Bottom of the lowest band, from local energies, in a tetragonal lattice with space group P4/nmm

A particle in the infinite continuum has H = −∇² + V, where

V = −0.4 C₁ + 0.4 C₂
C₁ = cos z
C₂ = sin x sin z + sin y sin z

The coordinates are the phases bᵢ·r of the cell's reciprocal basis, so ∇² = ∂x² + ∂y² + 1.5∂z², with energies in units of ħ²b₁²/2m. Reciprocal vectors G = (h, j, l) have integer entries, and |G|² = h² + j² + 1.5l². Bound the least energy E₀, which is measured from V's mean.

Bounds and percentage ranges are rounded outwards (lower limits down, upper ones up). Percentages come from the printed numbers.

Term by term V ≥ −(0.4×1 + 0.4×2) = −1.2, and subdividing the cell proves V ≥ v = −0.895. To improve on E₀ ≥ −0.895, write H = (∇ + ∇S)†·(∇ + ∇S) + ε, with S real and periodic. Here ε = V + ∇²S − |∇S|² is the local energy of exp(−S). The first term is nonnegative and annihilates exp(−S), so min ε ≤ E₀ ≤ max ε (Barta).

Build S from C₁ and C₂. Each symmetrized wave C below has −∇²C = tC, so its coefficient in ∇Cᵢ·∇Cⱼ is that in CᵢCⱼ times (tᵢ + tⱼ − t)/2.

wave | t | size at most
C₁ | 1.5 | 1
C₂ | 2.5 | 2
C₃ = sin x sin y | 2 | 1
C₄ = cos 2x + cos 2y | 4 | 2
C₅ = cos 2z | 6 | 1
C₆ = sin x sin 2z + sin y sin 2z | 7 | 2
C₇ = sin x sin y cos 2z | 8 | 1
C₈ = cos 2x cos 2z + cos 2y cos 2z | 10 | 2

C₁² = 1/2 + (1/2) C₅, so |∇C₁|² = 3/4 − (3/4) C₅
C₁C₂ = (1/2) C₆, so ∇C₁·∇C₂ = −(3/4) C₆
C₂² = 1/2 + C₃ − (1/4) C₄ − (1/2) C₅ − C₇ + (1/4) C₈, so |∇C₂|² = 5/4 + (3/2) C₃ − (1/8) C₄ + (1/4) C₅ + (3/2) C₇ − (5/8) C₈

For S = s₁C₁ + s₂C₂, ε has mean −0.75 s₁² − 1.25 s₂², and its terms include C₁ times −0.4 − 1.5 s₁ and C₂ times 0.4 − 2.5 s₂.

The coefficients −4/15 and 0.16 would make ∇²S cancel V. Tuned for a term-by-term estimate, S = −0.26 C₁ + 0.16 C₂ gives
ε = −0.0827 − 0.01 C₁ − 0.0384 C₃ + 0.0032 C₄ + 0.0443 C₅ − 0.0624 C₆ − 0.0384 C₇ + 0.016 C₈.
The waves add up to at most 0.29430 in size, so E₀ ≥ −0.3770.

Tuned for the true minimum, S = −0.21 C₁ + 0.14 C₂ gives
ε = −0.057575 − 0.085 C₁ + 0.05 C₂ − 0.0294 C₃ + 0.00245 C₄ + 0.028175 C₅ − 0.0441 C₆ − 0.0294 C₇ + 0.01225 C₈.
At (π/2, π/2, 0), ε ≈ −0.2026, and subdivision proves −0.2146 ≤ ε ≤ 0.132 everywhere.

Since min ε is concave in S, it can be maximized numerically, and then proved by subdivision. The listed waves join S in order of their terms' sizes in the last ε above. The shortfall is measured from the upper end of −0.082648 ≤ E₀ ≤ −0.082647, which Ritz's method and a Schur complement give in 786 fully symmetric functions (the ground state is positive, so it has that symmetry).

waves in S | rounded coefficients of C₁, C₂ | E₀ ≥ | relative shortfall | time
C₁ and C₂ | −0.21, 0.14 | −0.2073 | 151% | 43 ms
+ C₃, C₆ | −0.23, 0.15 | −0.1329 | 61% | 0.2 s
+ C₄, C₅, C₇, C₈ | −0.25, 0.16 | −0.0950 | 15% | 1.0 s
+ 8 more from the previous row's ε | −0.26, 0.16 | −0.0846 | 2.4% | 0.5 s
+ 16 more from the previous row's ε | −0.26, 0.16 | −0.08282 | 0.21% | 0.98 s

Add one wave to C₁ and C₂ and optimize again. C₃ with a rounded coefficient of −0.029 gives E₀ ≥ −0.1498 (removing 46% of the shortfall), C₄ with 0.0047 gives −0.1719 (28%), C₅ with −0.0040 gives −0.2039 (2.7%), C₆ with −0.0066 gives −0.1526 (44%), C₇ with −0.0028 gives −0.2037 (2.9%) and C₈ with 0.0015 gives −0.2034 (3.1%).

Second-order perturbation theory gives −0.4²×(1/2)/1.5 − 0.4²×(1/2)/2.5 ≈ −0.0853333, which is provably too low, by 3.2% to 3.3% of |E₀|.